An atom without the Pauli principle: 25 bosons around a charge 25

In atomic units and in the continuum, 25 bosons of unit mass around a fixed charge 25 have H = Σ (pᵢ²/2 − 25/rᵢ) + Σ 1/rᵢⱼ, with 300 pairs. Bound the lowest energy E.

Final and intermediate bounds are rounded outwards (lower ones down, upper ones up). Gaps and percentages come from the printed numbers.

1. No repulsion. All 25 can be in 1s, so E ≥ −25·25²/2 = −15625/2 ≥ −7813.

2. Pair projections. Let Pᵢ project particle i on e^(−25r), outside which its energy is at least −625/8. Two particles in e^(−25r) have ⟨r₁₂⟩ = 7/80, so by Cauchy–Schwarz 1/rᵢⱼ ≥ (80/7)PᵢPⱼ. With n = Σ Pᵢ,
H ≥ −15625/8 − 1875n/8 + (40/7)n(n − 1).
Raising n lowers this while n < 2625/128, so the worst n is 21: E ≥ −15625/8 − 39375/8 + 2400 = −4475.

3. Onsager's inequality with a fitted potential. The kernel (1 − e^(−μr))/r < 1/r is positive definite, and completing its square about a potential u(r)/r with u(0) = 0 gives Σ 1/rᵢⱼ ≥ Σ u(rᵢ)/rᵢ − ½∫(u′² + u″²/μ²)dr − 25μ/2. Choose a positive orbital φ with the cusp 25, and read off the Φ = u/r that makes it the ground state of p²/2 − 25/r + Φ. The rows are at and near φ's optimized power.
For φ = y·e^(−14r) with y = 1/(1 + 11r), the level is −98 and Φ = 275y + 121y². Then u′ = 154y² + 242y³, u″ = −11(308y³ + 726y⁴) and dr = −dy/(11y²), so
∫u′² = (154²/3 + 154·121 + 0.8·121²)/11 ≤ 3478, ∫u″² = 11·(0.8·154² + 4·154·121 + 36·121²/7) ≤ 1857000,
and μ = 50 gives E ≥ −25·98 − 3478/2 − 1857000/(2·50²) − 625 ≥ −5186.
For φ = y^2.2·e^(−9.6r) with y = 1/(1 + 7r), the level is −46.08 and Φ = 255.64y + 172.48y². Then u′ = 83.16y² + 344.96y³, u″ = −7(166.32y³ + 1034.88y⁴) and dr = −dy/(7y²), so
∫u′² = (83.16²/3 + 83.16·172.48 + 0.8·172.48²)/7 ≤ 5779, ∫u″² = 7·(0.8·83.16² + 4·83.16·172.48 + 36·172.48²/7) ≤ 1512000,
and μ = 50 gives E ≥ −25·46.08 − 5779/2 − 1512000/(2·50²) − 625 ≥ −4969.

4. A trial state. All 25 in e^(−ζr), where ⟨1/r₁₂⟩ = 5ζ/8, have ⟨H⟩ = 25ζ²/2 − 625ζ + 375ζ/2. At ζ = 35/2, E ≤ −25·(35/2)²/2 = −30625/8 ≤ −3828.

Result: −4475 ≤ E ≤ −3828. Relative to the trial energy's rise above step 1, 3985, the gaps are 16.2% (pair projections) and 28.6% (Onsager, fitted orbital). The best product state has −3937 (uncertified), 538 above the lower bound and 109 below the upper. For the power 2.2, the terms in μ come to about 927, or 81.2% of that bound's gap of 1141.

Second case. 25 bosons of unit mass around a fixed charge 31 have H = Σ (pᵢ²/2 − 31/rᵢ) + Σ 1/rᵢⱼ, with 300 pairs.

1. No repulsion. All 25 can be in 1s, so E ≥ −25·31²/2 = −24025/2 ≥ −12013.

2. Pair projections. Let Pᵢ project particle i on e^(−31r), outside which its energy is at least −961/8. Two particles in e^(−31r) have ⟨r₁₂⟩ = 35/496, so by Cauchy–Schwarz 1/rᵢⱼ ≥ (496/35)PᵢPⱼ. With n = Σ Pᵢ,
H ≥ −24025/8 − 2883n/8 + (248/35)n(n − 1).
Raising n lowers this while n < 3255/128, so the worst n is 25: E ≥ −24025/8 − 72075/8 + 29760/7 = −108655/14 ≥ −7762.

3. Onsager's inequality with a fitted potential. The kernel (1 − e^(−μr))/r < 1/r is positive definite, and completing its square about a potential u(r)/r with u(0) = 0 gives Σ 1/rᵢⱼ ≥ Σ u(rᵢ)/rᵢ − ½∫(u′² + u″²/μ²)dr − 25μ/2.
For φ = y^0.7·e^(−19.8r) with y = 1/(1 + 16r), the level is −196.02 and Φ = 400.96y + 152.32y². Then u′ = 248.64y² + 304.64y³, u″ = −16(497.28y³ + 913.92y⁴) and dr = −dy/(16y²), so
∫u′² = (248.64²/3 + 248.64·152.32 + 0.8·152.32²)/16 ≤ 4816, ∫u″² = 16·(0.8·248.64² + 4·248.64·152.32 + 36·152.32²/7) ≤ 5125000,
and μ = 70 gives E ≥ −25·196.02 − 4816/2 − 5125000/(2·70²) − 875 ≥ −8707.
For φ = y^1.4·e^(−17r) with y = 1/(1 + 10r), the level is −144.5 and Φ = 378y + 168y². Then u′ = 210y² + 336y³, u″ = −10(420y³ + 1008y⁴) and dr = −dy/(10y²), so
∫u′² = (210²/3 + 210·168 + 0.8·168²)/10 ≤ 7256, ∫u″² = 10·(0.8·210² + 4·210·168 + 36·168²/7) ≤ 3216000,
and μ = 60 gives E ≥ −25·144.5 − 7256/2 − 3216000/(2·60²) − 750 ≥ −8438.
For φ = y³·e^(−8.8r) with y = 1/(1 + 7.4r), the level is −38.72 and Φ = 359.64y + 328.56y². Then u′ = 31.08y² + 657.12y³, u″ = −7.4(62.16y³ + 1971.36y⁴) and dr = −dy/(7.4y²), so
∫u′² = (31.08²/3 + 31.08·328.56 + 0.8·328.56²)/7.4 ≤ 13100, ∫u″² = 7.4·(0.8·31.08² + 4·31.08·328.56 + 36·328.56²/7) ≤ 4417000,
and μ = 70 gives E ≥ −25·38.72 − 13100/2 − 4417000/(2·70²) − 875 ≥ −8844.

4. A trial state. All 25 in e^(−ζr), where ⟨1/r₁₂⟩ = 5ζ/8, have ⟨H⟩ = 25ζ²/2 − 775ζ + 375ζ/2. At ζ = 47/2, E ≤ −25·(47/2)²/2 = −55225/8 ≤ −6903.

Result: −7762 ≤ E ≤ −6903. Relative to the trial energy's rise above step 1, 5110, the gaps are 16.8% (pair projections) and 30.0% (Onsager, fitted orbital). The best product state has −7008 (uncertified). For the power 1.4, the terms in μ come to about 1197, or 78.0% of that bound's gap of 1535.